Dicke model of 10 + 2 qubits with a diamagnetic term

Qubits with Pauli matrices X, Y, Z form groups of N = 10 and 2, and Σₛ sums over group s. They couple to an untruncated mode through q = a + a† and yₛ = ΣₛXᵢ/√Nₛ. In units of a's quantum,
H = a†a + 0.25Σ₁Zᵢ + 2Σ₂Zᵢ + 0.1q² + 0.6qy₁ + 0.5qy₂.
Enclose the ground energy E over all spin sectors, and ⟨q²⟩.

Bounds are rounded outwards (lower ones down, upper ones up), and product states' energies are rounded up. Gaps come from the printed numbers.

With |A|² = A†A, a†a = |a − a†|²/4 + q²/4 − 1/2, so the commuting coordinates x = (q, y₁, y₂) have the potential xᵀKx/4, with K = [1.4, 1.2, 1; 1.2, 0, 0; 1, 0, 0]. The qubits' splittings are Δ = 0.5, 4. If each group were an oscillator (Holstein–Primakoff), the squared frequencies would be the eigenvalues of diag(1, 0.5, 4)(K + diag(0, 0.5, 4)), so z³ − 17.65z² + 22.03z + 6.92 = 0 and z ≈ −0.259, 1.64, 16.3. A negative root means that ⟨X⟩ = 0 is unstable at large N, so there is no estimate. A product state with ⟨X⟩ = 0.912, 0.461, and each mode in its best Gaussian state, gives E ≤ −7.5039. Ritz's method on 1023 permutation-symmetric states about ⟨X⟩ = 0 gives E ≤ −7.5624, a gain of C ≈ 0.0585.

From below, subtract |A|²/4 for one operator A on each mode and each qubit, as if the ground state were a Gaussian in x.
For a: A = (a − a†) + 1.09q + 1.06y₁ + 0.21y₂. Its commutator leaves (1.09 − 1)/2 = 0.045.
For a qubit of group 1: A = −icY + 1.11(X − y₁/√10) + (0.24q + 0.28y₁ − 0.01y₂)/√10. Its own X has the weight 1.11 + (0.28 − 1.11)/10 = 1.027, so c = 0.5/1.027 ≈ 0.48685 makes the commutator supply 0.25Z. In the sum over the group, Σ(X − y/√N)² = N − y² and its cross terms cancel, so the group costs 10(c² + 1.11²)/4 ≤ 3.6729.
For a qubit of group 2: A = −icY + 2.13(X − y₂/√2) + (0.36q − 0.1y₁ + 2.11y₂)/√2. Its own X has the weight 2.13 + (2.11 − 2.13)/2 = 2.12, so c = 4/2.12 ≈ 1.8868, and the cost is 2(c² + 2.13²)/4 ≤ 4.0485.
Let W's rows be the linear forms in x that end each A. What is left of K is
K + diag(0, 1.11², 2.13²) − WᵀW = [0.0247, 0.0134, 0.0139; 0.0134, 0.0201, −0.0088; 0.0139, −0.0088, 0.0406].
That is positive semidefinite, with the nonzero pivots 0.025, 0.013, 0.012, so E ≥ 0.045 − 3.6729 − 4.0485 = −7.6764.

With more digits, and with parts of W left out:
restriction | lower bound | gap/C | time
no x in the mode's A (adiabatic) | −8.096 | 9.1 | 10 ms
W diagonal | −9.242 | 29 | 10 ms
no q in the qubits' A | −7.769 | 3.5 | 20 ms
no y in the mode's A | −8.067 | 8.6 | 10 ms
no restriction | −7.6426 | 1.4 | 10 ms

Re-optimized squares give H + 0.05q² ≥ −7.2552 and H − 0.05q² ≥ −8.2045. Subtracting E ≤ −7.5624 and dividing shows 6.144 ≤ ⟨q²⟩ ≤ 12.842 in the ground state, where a's vacuum has 1.

With one thing changed, and C taken afresh in each row:
change | product state's ⟨X⟩ | its energy | oscillator estimate | E | gap/C
mode–qubit couplings × 0.25 | 0, 0 | −6.4083920 | −6.4228338 | [−6.4227891, −6.4227814] | 5.4e-4
× 0.5 | 0, 0 | −6.40839 | −6.47666 | [−6.47512, −6.47477] | 0.0053
× 0.75 | 0.627, 0.184 | −6.487 | unstable | [−6.667, −6.641] | 0.17
× 1.5 | 0.986, 0.812 | −12.267 | unstable | [−12.363, −12.293] | 2.7
× 2 | 0.996, 0.932 | −20.142 | unstable | [−20.215, −20.153] | 5.6
each N × 4 | 0.912, 0.461 | −30.290 | unstable | [−30.423, −30.346] | 1.4
each N × 20 | 0.912, 0.461 | −151.819 | unstable | [−151.950, −151.874] | 1.4